The vertical singlet–triplet gap of methyl nitrite, by partitioning

Methyl nitrite, CH₃NO₂, has the SMILES CON=O, whose order numbers its heavy atoms. The conformer taken has these (x, y, z) in Å and their images under x → −x: C1 (0, 0, −0.85), O2 (0, −0.63, 0.44), N3 (0, 0.37, 1.45), O4 (0, −0.13, 2.52), H on C1 (0.90, 0.61, −0.99), H on C1 (0, −0.82, −1.57). Ĥ is the Coulomb Hamiltonian of 24 electrons (8 more are frozen) in 14 orbitals: 5a′² 6a′² 7a′² 8a′² 9a′² 10a′² 1a″² 2a″² 11a′² 12a′² 3a″² 13a′² of Hartree–Fock (RHF) in cc-pVDZ, and the lowest 2 of the 7 virtual combinations closest to the STO-3G space. Its rounded integrals define a finite-basis problem, not the continuum one. Energies are in mEh, with totals counted from E(RHF) = −243.681 Eh. The Fock levels are 5a′ −1591 (47% on O4), 6a′ −1396 (59% on O2), 7a′ −992 (30% on C1), 8a′ −897, 9a′ −739 (38% on O4), 10a′ −718 (38% on O4), 1a″ −690 (33% on O2), 2a″ −604, 11a′ −594 (34% on C1), 12a′ −561 (32% on O2), 3a″ −473 (58% on O2), 13a′ −441 (42% on O4), 4a″ 154 (57% on N3) and 14a′ 403 (48% on N3). Percentages are uncertified weights of orbitals on atoms and, below, of vectors in excitations i → a of the RHF determinant (only the largest are listed). The active orbitals are then relaxed to minimize the mean energy of the two states below (CASSCF), and keep their names.

Bound G = E(triplet) − E(singlet) between the lowest states of each spin in these orbitals (labels in Cs), from growing sets of perturbatively selected configurations. Bounds are rounded outwards. Widths are taken from the printed bounds; other table entries, intermediate steps and diagnostics use unrounded values.

As an exception, the bounds on G come from the printed bounds on the two energies. The Ritz bound U is rounded up.

Each set starts from the heaviest configuration in its spin's lowest state, as found by an untimed diagonalization. The kept configurations give a Ritz bound U, with residual r. Replacing Ĥ's block among the others by anything smaller gives a lower bound, as a small Schur complement. Two choices are a flat floor q, and a scaled diagonal U + κ(D − U), with D each configuration's mean energy. The best q and κ are found from that whole block, and proved by Cholesky factorizations. For small r, the scaled bound is usually about U − e₂/κ, where e₂ = Σr²/(D − U) is the second-order correction.

The singlet (1665 ¹A′ states) starts from RHF's occupations. Its largest second-order terms are 10.2 (3a″ 13a′ → 4a″ 14a′), 8.33 (1a″ 2a″ → 4a″²) and 7.69 (13a′² → 14a′²). With a residual norm of 370.22 and q = 145, the flat bound is 75.61 − √(69.39² + 370.22²) ≈ −301.1.
kept | ms | U | ‖r‖ | q | flat bound | e₂ | κ | scaled bound | state that limits κ
1 | 1200 | 6.3 | 370 | 145 | −301.1 | 103 | 0.24 | −231.7 | 52% 3a″ → 4a″
6 | 1400 | −27.6 | 318 | 196 | −255.8 | 67.8 | 0.33 | −182.1 | 47% 13a′² → 4a″²
27 | 1300 | −68.3 | 229 | 258 | −255.7 | 28.9 | 0.42 | −151.2 | 21% 11a′ 12a′ → 4a″²
103 | 1100 | −91.6 | 120 | 553 | −117.4 | 6.32 | 0.47 | −106.6 | 24% 11a′ 12a′ → 4a″²
297 | 1200 | −97.1 | 67.0 | 799 | −102.8 | 1.48 | 0.53 | −100.2 | 11% 11a′ 12a′ 13a′ → 4a″² 14a′
749 | 2500 | −98.69 | 22.6 | 1338 | −99.08 | 0.157 | 0.59 | −98.98 | 11% 2a″ 11a′² 3a″ → 4a″² 14a′²
With 297 kept, the scaled bound is 1.3 under the uncertified −98.873, and the flat one 3.9. Plain U − e₂ is no bound: with 1 kept it gives −96.7, above that −98.873.

The triplet (2040 ³A″ states) starts from 13a′ → 4a″. Its largest second-order terms are 18.2 (12a′ → 4a″), 6.26 (12a′ 13a′ → 4a″ 14a′) and 6.05 (9a′ 13a′ → 4a″ 14a′). With a residual norm of 335.32 and q = 146, the flat bound is 124.86 − √(21.14² + 335.32²) ≈ −211.2.
kept | ms | U | ‖r‖ | q | flat bound | e₂ | κ | scaled bound | state that limits κ
1 | 2500 | 103.8 | 335 | 146 | −211.2 | 109 | 0.10 | −171.1 | 31% 12a′ → 4a″
7 | 3200 | 77.7 | 314 | 257 | −161.8 | 71.1 | 0.29 | −92.1 | 39% 3a″ 13a′ → 4a″²
31 | 4900 | 44.5 | 257 | 290 | −131.9 | 38.7 | 0.38 | −50.0 | 19% 11a′ 3a″ → 4a″²
121 | 2000 | 15.1 | 162 | 311 | −101.3 | 12.6 | 0.43 | −17.6 | 46% 3a″ → 14a′
355 | 2200 | 3.6 | 80.8 | 767 | −6.6 | 2.49 | 0.54 | −1.6 | 15% 11a′² 3a″ → 4a″² 14a′
919 | 4900 | 1.05 | 37.7 | 1056 | −0.44 | 0.439 | 0.56 | 0.21 | 5.2% 1a″ 2a″ 11a′ 3a″ → 4a″² 14a′²
With 355 kept, the scaled bound is 2.1 under the uncertified 0.539, and the flat one 7.1. Plain U − e₂ is no bound: with 7 kept it gives 6.6, above that 0.539. Ignoring the signs outside the kept 355, as Gershgorin's discs do, would cut κ from 0.54 to −1.08.

Factorizations show that no other symmetry of either spin in this space falls below its bound. Row by row, with the better lower bound, G lies in [−177.4, 335.5], [−64.5, 259.8], [18.3, 195.7], [74.0, 121.7], [95.5, 103.8] and [98.90, 100.03]. The last is [2.691, 2.722] eV, with a width of 1.1% of the uncertified |G| = 99.41 mEh. In this space the singlet is lower, as row 3 is the first to show.

Varying O2–N3 (moving its two sides rigidly), with new orbitals and about 45% kept:
O2–N3 | singlet | energy | triplet | energy | G
1.20 Å | ¹A′, 93% RHF's occupations | [−52.377, −52.277] | ³A″, 93% 13a′ → 4a″ | [54.09, 54.30] | [106.367, 106.677]
1.42 Å | ¹A′, 90% RHF's occupations | [−98.98, −98.69] | ³A″, 86% 13a′ → 4a″ | [0.21, 1.05] | [98.90, 100.03]
1.70 Å | ¹A′, 83% RHF's occupations | [−89.13, −88.74] | ³A″, 76% 13a′ → 4a″ | [−12.96, −12.51] | [75.78, 76.62]
1.90 Å | ¹A′, 76% RHF's occupations | [−78.02, −77.81] | ³A″, 70% 13a′ → 4a″ | [−30.03, −29.84] | [47.78, 48.18]
2.30 Å | ¹A′, 63% RHF's occupations | [−66.857, −66.819] | ³A′, 90% 13a′ → 14a′ | [−47.011, −46.996] | [19.808, 19.861]

So G falls at each step from 1.20 Å to 2.30 Å.